A particle in a wavy disc with the harmonics 1, 3 and 5

A hard wall follows (ρ cos t, ρ sin t), with ρ = 1 + 0.3 cos t + 0.05 cos 3t − 0.05 cos 5t. Bound the lowest eigenvalue λ of the continuum −∇² inside.

Bounds, including those on the sums u and v, are rounded outwards (lower ones down, upper ones up). Percentages come from the printed bounds.

The area is 1.0475π, so Faber–Krahn gives λ ≥ 5.520. In polar coordinates, these two sums solve −∇²ψ = k²ψ exactly, for k = 2.32 and 2.42:

u = J₀(2.32r) + 0.73 J₁(2.32r) cos θ + 0.04 J₂(2.32r) cos 2θ + 0.43 J₃(2.32r) cos 3θ − 0.2 J₄(2.32r) cos 4θ − 2.3 J₅(2.32r) cos 5θ
v = J₀(2.42r) + 0.85 J₁(2.42r) cos θ − 0.02 J₂(2.42r) cos 2θ + 0.64 J₃(2.42r) cos 3θ − 0.61 J₄(2.42r) cos 4θ − 1.1 J₅(2.42r) cos 5θ

Along the part of the wall that symmetry doesn't repeat, with each term rounded to three decimals and left out if that gives zero:

t | r | u on the wall | v on the wall
0° | 1.300 | −0.265 + 0.243 + 0.019 + 0.134 − 0.027 − 0.101 = 0.003 | −0.305 + 0.240 − 0.010 + 0.214 − 0.093 − 0.058 = −0.012
15° | 1.312 | −0.275 + 0.227 + 0.017 + 0.096 − 0.014 − 0.027 = 0.024 | −0.314 + 0.223 − 0.008 + 0.153 − 0.048 − 0.016 = −0.010
30° | 1.303 | −0.268 + 0.209 + 0.010 + 0.014 + 0.089 = 0.054 | −0.308 + 0.206 − 0.005 + 0.047 + 0.050 = −0.010
45° | 1.212 | −0.190 + 0.209 − 0.084 + 0.022 + 0.053 = 0.010 | −0.237 + 0.218 − 0.134 + 0.075 + 0.030 = −0.048
60° | 1.075 | −0.045 + 0.182 − 0.009 − 0.093 + 0.007 − 0.022 = 0.020 | −0.098 + 0.200 + 0.005 − 0.151 + 0.026 − 0.013 = −0.031
75° | 0.994 | 0.052 + 0.102 − 0.014 − 0.055 − 0.006 − 0.030 = 0.049 | 0.114 + 0.007 − 0.090 − 0.020 − 0.017 = −0.006
90° | 1.000 | 0.045 − 0.017 − 0.011 = 0.017 | −0.008 + 0.009 − 0.040 = −0.039
105° | 1.006 | 0.037 − 0.101 − 0.015 + 0.057 − 0.006 + 0.032 = 0.004 | −0.015 − 0.113 + 0.008 + 0.093 − 0.021 + 0.018 = −0.030
120° | 0.925 | 0.141 − 0.206 − 0.008 + 0.066 + 0.004 + 0.011 = 0.008 | 0.089 − 0.234 + 0.004 + 0.108 + 0.015 + 0.007 = −0.011
135° | 0.788 | 0.324 − 0.300 + 0.031 + 0.005 − 0.008 = 0.052 | 0.278 − 0.349 + 0.052 + 0.017 − 0.004 = −0.006
150° | 0.697 | 0.446 − 0.361 + 0.005 + 0.002 − 0.005 = 0.087 | 0.406 − 0.425 − 0.003 + 0.006 − 0.003 = −0.019
165° | 0.688 | 0.458 − 0.402 + 0.009 − 0.022 − 0.001 + 0.001 = 0.043 | 0.418 − 0.472 − 0.005 − 0.036 − 0.005 + 0.001 = −0.099
180° | 0.700 | 0.442 − 0.418 + 0.011 − 0.032 − 0.003 + 0.006 = 0.006 | 0.401 − 0.491 − 0.006 − 0.054 − 0.011 + 0.004 = −0.157

A fine grid with a bound on the second derivative proves u ≥ 0.0021 and v ≤ −0.0046 on the whole wall. As v(0) = 1, a nodal domain of v lies inside, so λ ≤ 2.42² = 5.8564. If u were negative somewhere inside, that nodal domain would have the level 2.32², and so by Faber–Krahn an area of at least 1.074π. The area 1.0475π is too small. So u is positive, and by Barta λ ≥ 2.32² = 5.3824, which falls short of the first bound. Linear programs for the coefficients, which must leave a margin for the gaps in the grid, give:

highest order | lower | upper | gap/upper | time
0 | 3.3 | 12.4 | 73% | 0.2 s
1 | 4.83 | 6.74 | 28% | 0.4 s
2 | 4.86 | 6.22 | 22% | 0.4 s
4 | 5.28 | 5.87 | 10% | 0.5 s
7 | 5.52 | 5.74 | 3.8% | 0.7 s
11 | 5.606 | 5.657 | 0.90% | 1.1 s
17 | 5.616 | 5.646 | 0.53% | 1.6 s

The best lower bound, 5.616, beats Faber–Krahn by 1.7%.